Temple and Schur bounds for Cr₄Cu₂ as a strip of 4 edge-sharing triangles

Sites 1, 2, 5, 6 are Cr³⁺ (s = 3/2); sites 3, 4 are Cu²⁺ (s = 1/2). H = Σ J Sᵢ·Sⱼ over 9 bonds (model values, cm⁻¹):
J = 40 on 3–4
J = 20 on 1–2, 5–6
J = 12 on 3–5
J = 10 on 1–3, 2–3, 2–4, 4–5, 4–6
Bound E(S), the lowest energy of total spin S, and find the ground state's spin.

Bounds are rounded outwards (lower ones down, upper ones up), and the terms of Schur's sum are rounded up. Errors and differences come from the printed numbers.

With S(…) summing spins, H is H₀ = 20 S₁·S₂ + 20 S₅·S₆ + 40 S₃·S₄ + 10 S(1,2,5,6)·S(3,4) plus V = −10 S₁·S₄ + 2 S₃·S₅ − 10 S₃·S₆. If S(1,2), S(5,6), S(1,2,5,6) and S(3,4) have spins a, b, c and d, H₀ has Kambe's levels ε = 10 a(a+1) + 10 b(b+1) − 5 c(c+1) + 15 d(d+1) + 5 S(S+1) − 180. Piece by piece,
  −10 S₁·S₄ ≥ −10×(3/2)×(1/2) = −7.5
  2 S₃·S₅ ≥ −2×(1/2)×(3/2 + 1) = −2.5
  −10 S₃·S₆ ≥ −10×(1/2)×(3/2) = −7.5
So V ≥ −7.5 − 2.5 − 7.5 = −17.5.

By Weyl, a sector's nth level is at least its nth ε − 17.5; ρ is this bound for n = 2. Its first Kambe state has ⟨H⟩ = η ≥ E, where each bond of V adds J × projection factors × the dot product of the groups it joins. V's squared elements w to other states follow from 6j symbols, and only nonzero ones are listed. Temple gives E ≥ η − Σw/(ρ − η) if η < ρ. The Schur complement gives E ≥ L if L < ρ and Σ w/(ε − 17.5 − L) ≤ η − L.

S = 0, 13 multiplets: (a, b, c, d) = (0, 0, 0, 0) at ε = −180, (1, 1, 0, 0) at −140, (0, 1, 1, 1) at −140, (1, 0, 1, 1) at −140, …
  η = −180 + 0 + 0 + 0 = −180, and ρ = −157.5.
  To (0, 1, 1, 1) at −140: w = (2 + 10)²×15/16 = 135
  To (1, 0, 1, 1) at −140: w = 10²×15/16 = 93.75
  Temple: E ≥ −180 − 228.75/22.5 ≥ −190.17.
  Schur: L = −187.6 works, as 135/30.1 + 93.75/30.1 ≤ 4.4851 + 3.1147 = 7.5998 ≤ 7.6.

S = 1, 33 multiplets: (a, b, c, d) = (0, 1, 1, 0) at ε = −160, (1, 0, 1, 0) at −160, (0, 0, 0, 1) at −140, (1, 1, 1, 0) at −140, …
  η = −160 + 0 + 0 + 0 = −160. The lowest ε is degenerate, so Weyl's E ≥ −177.5 stands.

Diagonalization certifies −184.9733 ≤ E(0) ≤ −184.9732. Errors from that upper end, relative to η − E ≈ −180 + 184.9732 = 4.9732, with Schur and Ritz keeping the lowest Kambe states exactly:
  Weyl: ≥ −197.5 (252%)
  Temple: ≥ −190.17 (104%)
  1 state: ≥ −187.6 (53%), ≤ −180 (100%)
  4 states: ≥ −185.058 (1.7%), ≤ −184.80 (3.5%)
  5 states: ≥ −184.9734 (<0.01%), ≤ −184.9728 (<0.01%)
Second-order perturbation theory, −180 − 135/40 − 93.75/40 ≈ −185.72, is too low by 15% of η − E.

For other spins Weyl gives E(2) ≥ −157.5 from (1, 1, 2, 0), E(3) ≥ −117.5 from (1, 2, 3, 0), E(4) ≥ −77.5 from (2, 2, 4, 0), and no less for the rest. So S = 0 is lowest, by between −177.5 + 184.9732 = 7.4732 and −160 + 184.9733 = 24.9733 cm⁻¹.